Two-electron density-matrix bounds for quartet BeB, (5e, 8o)

The bond length is set to 1.72 Å. H is the Coulomb Hamiltonian of 5 electrons in the 8 natural orbitals of a ⁴B₁ CASSCF/def2-SVP solution, with 2 inner orbitals (2 a₁) kept full. This finite model is defined by its integrals in double precision, and its lower bounds say nothing about the continuum.

Orbitals (C2v labels; main atomic weights; outer means beyond the valence shells):
1 (a₁): σ; B 2s 64%, Be 2s 19%
2 (a₁): σ*; Be 2s 64%, Be 2p 20%
3 (a₁): σ on B; B 2p 77%, B 2s 13%
4 (b₁): π; B 2p 85%, Be 2p 15%
5 (b₂): B 2pπ
6 (b₁): π*; Be 2p 80%, B 2p 15%
7 (a₁): σ*; Be 2p 63%, Be 2s 13%
8 (b₂): partly outer π

The determinant Φ with occupations |21110000⟩ and unpaired spins up lies at −39.0897 hartree. E is H's lowest quartet eigenvalue, in millihartree (mEh) from there, and −E will be called the correlation energy. How closely does each positivity condition bound E, and what does it forbid?

Energy bounds are rounded outwards (lower ones down, upper ones up). The gaps and percentages that follow come from the printed numbers, and are rounded down where marked ≥.

⟨H⟩ is linear in the one- and two-electron density matrices (the moments), so its minimum under conditions that every state obeys is a lower bound, here certified in interval arithmetic. The minimizing moments are called the optimum. With annihilators a, occupations n = a†a and their total N, ⟨B†B⟩ ≥ 0 for any linear combination B of monomials aa (D), a†a† (Q) or a†a (G). For aaa (T1) or a†aa (T2), the three-electron terms cancel in ⟨B†B + BB†⟩ ≥ 0. With S_z = S = 3/2, the sum rules are ⟨X(N↑ − 4)⟩ = ⟨X(N↓ − 1)⟩ = ⟨XS₊⟩ = 0 for X = 1 or a†a. They fix 6 ↑↑, 4 ↑↓ and 0 ↓↓ electron pairs, and 6, 28 and 21 hole pairs. The 876 distinct moments fill blocks of these sizes.
operators | A₁ | A₂ | B₁ | B₂
D, Q, ΔS_z = 0 | 24 | 8 | 16 | 16
D, Q, ΔS_z = ±1 | 8 | 4 | 8 | 8
G, ΔS_z = 0 | 48 | 16 | 32 | 32
G, ΔS_z = ±1 | 24 | 8 | 16 | 16
T1, ΔS_z = ±1/2 | 64 | 48 | 56 | 56
T1, ΔS_z = ±3/2 | 12 | 16 | 14 | 14
T2, ΔS_z = ±1/2 | 224 | 144 | 184 | 184
T2, ΔS_z = ±3/2 | 64 | 48 | 56 | 56

H couples Φ by V = 90 mEh to a function with occupations |01112000⟩ that lies Δ = 705 above it, so those two alone reach about Δ/2 − √(V² + Δ²/4) = −11. Full CI (126 ⁴B₁ functions) gives a state Ψ with the leading weights |21110000⟩ 0.956, |01112000⟩ 0.014, |11011001⟩ 0.0039, |11100110⟩ 0.0038, |11200100⟩ 0.0035, |10120100⟩ 0.0034 and occupations 1.941, 0.998, 0.995, 0.993, 0.036, 0.021, 0.012, 0.005. Ψ proves E ≤ −36.9278 and is numerically exact, so a lower bound's gap to that is its own slack. Among cheaper upper bounds, CISD (50 functions) gives −36.38, CISDT (102 functions) gives −36.839 and CISDTQ (125 functions) gives −36.9278, with excitations counted by orbital occupations.

In the ladder, Pauli caps each spin orbital at one electron. An eigenvalue is the least value of a condition's mean square over B with coefficients of norm 1, and the last column has those below −10⁻⁵ of the next two conditions, at each optimum.
conditions | E ≥ | gap | gap over −E | seconds | eigenvalues
D | −738 | 701.0722 | 1898% | 0.8 | Q −1.4, G −4.5
D+Pauli | −443 | 406.0722 | 1100% | 0.9 | Q −0.81, G −1.8
DQ | −157.6 | 120.6722 | 327% | 1.0 | G −0.45, T1 −0.23
DG | −39.16 | 2.2322 | 6.0% | 1.5 | Q −0.0023, T1 −0.0056
DQG | −39.11 | 2.1822 | 5.9% | 1.7 | T1 −0.0059, T2 −0.0097
DQG+T1 | −37.999 | 1.0712 | 2.9% | 2.9 | T2 −0.0023
DQG+T2 | −36.9361 | 0.0083 | 0.022% | 18 | –
DQG+T1+T2 | −36.9360 | 0.0082 | 0.022% | 20 | –

D alone lets orbital 1 [σ] hold 2.32 electrons, and Pauli closes 42% of the D gap.

The D+Pauli optimum violates Q, for example on orbitals 1 [σ], 2 [σ*] and 4 [π]. Take B₁ = a†₁↑a†₄↑ and B₂ = a†₂↑a†₄↑.
rounded mean of | Ψ | D+Pauli
B₁†B₁ = (1−n₁↑)(1−n₄↑) = 1 − n₁↑ − n₄↑ + n₁↑n₄↑ | 0.001 | 0.263
B₂†B₂ = (1−n₂↑)(1−n₄↑) = 1 − n₂↑ − n₄↑ + n₂↑n₄↑ | 0.000 | 0.024
B₁†B₂ = −(1 − n₄↑)a†₂↑a₁↑ | −0.001 | 0.793
For B = B₁ − B₂, the last column gives ⟨B†B⟩ = 0.263 + 0.024 − 2×0.793 = −1.299, against 0.003 in Ψ. In all, Q closes 70% of the D+Pauli gap. Imposing this 2×2 block alone gives E ≥ −436, or 2.5% of the gain from Q. All of Q on these 3 orbitals gives E ≥ −414, or 10% of that gain.

The DQ optimum violates G, for example on orbitals 6 [π*] and 7 [σ*]. For B = a†₆↑a₇↑, B†B = (1−n₆↑)n₇↑ = n₇↑ − n₆↑n₇↑ has the mean 0.004 in Ψ, but −0.064 in that optimum. In all, G closes 98% of the DQ gap. Imposing this inequality alone gives E ≥ −155.1, or 2.1% of the gain from G. All of G on these 2 orbitals gives E ≥ −155.1, or 2.1% of that gain.

The DG optimum violates Q, for example on orbitals 1 [σ], 2 [σ*], 3 [σ on B], 4 [π] and 6 [π*]. Take B₁ = a†₄↑a†₆↑, B₂ = a†₂↑a†₃↑ and B₃ = a†₁↑a†₂↑.
rounded mean of | Ψ | DG
B₁†B₁ = (1−n₄↑)(1−n₆↑) = 1 − n₄↑ − n₆↑ + n₄↑n₆↑ | 0.0008 | 0.0070
B₂†B₂ = (1−n₂↑)(1−n₃↑) = 1 − n₂↑ − n₃↑ + n₂↑n₃↑ | 0.0000 | 0.0046
B₃†B₃ = (1−n₁↑)(1−n₂↑) = 1 − n₁↑ − n₂↑ + n₁↑n₂↑ | 0.0001 | 0.0012
B₁†B₂ = a₆↑a₄↑a†₂↑a†₃↑ = a†₂↑a†₃↑a₆↑a₄↑ | 0.0000 | −0.0026
B₁†B₃ = a₆↑a₄↑a†₁↑a†₂↑ = a†₁↑a†₂↑a₆↑a₄↑ | −0.0001 | 0.0022
B₂†B₃ = (1 − n₂↑)a†₁↑a₃↑ | 0.0001 | 0.0022
For B = B₁ + B₂ − 2B₃, the last column gives ⟨B†B⟩ = 0.0070 + 0.0046 + 4×0.0012 − 2×0.0026 − 4×0.0022 − 4×0.0022 = −0.0064, against 0.0012 in Ψ. In all, Q closes 2.2% of the DG gap. Imposing this 3×3 block alone gains next to nothing. All of Q on these 5 orbitals gains next to nothing.

The DQG optimum violates T1, for example on orbitals 1 [σ], 4 [π] and 6 [π*]. For B = a₆↑a₄↑a₁↓ (braces are anticommutators), {B†, B} = n₁↓n₄↑n₆↑ + (1−n₁↓)(1−n₄↑)(1−n₆↑) = 1 − n₁↓ − n₄↑ − n₆↑ + n₁↓n₄↑ + n₁↓n₆↑ + n₄↑n₆↑ has the mean 0.001 in Ψ, but −0.003 in that optimum. In all, T1 closes 51% of the DQG gap. Imposing this inequality alone gives E ≥ −39.05, or 5.4% of the gain from T1. All of T1 on these 3 orbitals gives E ≥ −39.05, or 5.4% of that gain.

The DQG optimum violates T2, for example on orbitals 4 [π] and 6 [π*]. For B = a†₄↓a₆↑a₄↑, {B†, B} = n₄↑(1−n₄↓)n₆↑ + (1−n₄↑)n₄↓(1−n₆↑) = n₄↓ − n₄↑n₄↓ + n₄↑n₆↑ − n₄↓n₆↑ has the mean 0.002 in Ψ, but −0.004 in that optimum. In all, T2 closes 99.6% of the DQG gap. Imposing this inequality alone gives E ≥ −38.96, or 6.9% of the gain from T2. All of T2 on these 2 orbitals gives E ≥ −38.96, or 6.9% of that gain.

The DQG+T1 optimum violates T2, for example on orbitals 1 [σ], 3 [σ on B], 5 [B 2pπ] and 8 [partly outer π]. Take B₁ = a†₅↓a₃↑a₁↑ and B₂ = a†₅↓a₈↑a₅↑.
rounded mean of | Ψ | DQG+T1
{B₁†, B₁} = n₁↑n₃↑(1−n₅↓) + (1−n₁↑)(1−n₃↑)n₅↓ = n₅↓ + n₁↑n₃↑ − n₁↑n₅↓ − n₃↑n₅↓ | 0.9706 | 0.9665
{B₂†, B₂} = n₅↑(1−n₅↓)n₈↑ + (1−n₅↑)n₅↓(1−n₈↑) | 0.0006 | −0.0001
{B₁†, B₂} = [(1−n₅↓) + n₅↓]a†₁↑a†₃↑a₈↑a₅↑ = a†₁↑a†₃↑a₈↑a₅↑ | −0.0204 | −0.0260
The last column's −0.0001 for B₂ is already impossible, and the cross term makes it worse. For B = B₁ + 23B₂, ⟨B†B + BB†⟩ = 0.9665 − 529×0.0001 − 46×0.0260 = −0.2824, against 0.3496 in Ψ. In all, T2 closes 99.2% of the DQG+T1 gap. Imposing this 2×2 block alone gives E ≥ −37.961, or 3.6% of the gain from T2. All of T2 on these 4 orbitals gives E ≥ −37.916, or 7.8% of that gain.

The optima's moments, here and above, are uncertified. In this selection, n with no arrow counts both spins, and S is an orbital's spin.
rounded mean of | Ψ | DQG+T1+T2 | DQG+T1 | DQG | DQ
n₁ | 1.941 | 1.941 | 1.938 | 1.935 | 1.558
n₂ | 0.998 | 0.998 | 0.996 | 0.993 | 0.917
n₃ | 0.995 | 0.994 | 0.991 | 0.990 | 0.755
n₄ | 0.993 | 0.993 | 0.989 | 0.983 | 0.883
n₅ | 0.036 | 0.036 | 0.047 | 0.057 | 0.556
n₆ | 0.021 | 0.021 | 0.022 | 0.021 | 0.181
n₇ | 0.012 | 0.012 | 0.012 | 0.014 | 0.090
n₈ | 0.005 | 0.005 | 0.007 | 0.007 | 0.061
a†₅↑a†₅↓a₁↓a₁↑ | −0.115 | −0.115 | −0.115 | −0.115 | −0.163
a†₇↑a†₇↓a₁↓a₁↑ | −0.040 | −0.040 | −0.042 | −0.044 | −0.070
a†₆↑a†₆↓a₁↓a₁↑ | −0.025 | −0.025 | −0.026 | −0.027 | −0.005
S₂·S₄ | 0.245 | 0.245 | 0.243 | 0.241 | 0.044
S₂·S₃ | 0.244 | 0.244 | 0.242 | 0.241 | 0.083

So −36.9360 ≤ E ≤ −36.9278. CISD provably holds at least 36.38/39.11 ≥ 93.0% of the correlation energy by DQG, and 36.38/36.9360 ≥ 98.4% by DQG+T1+T2.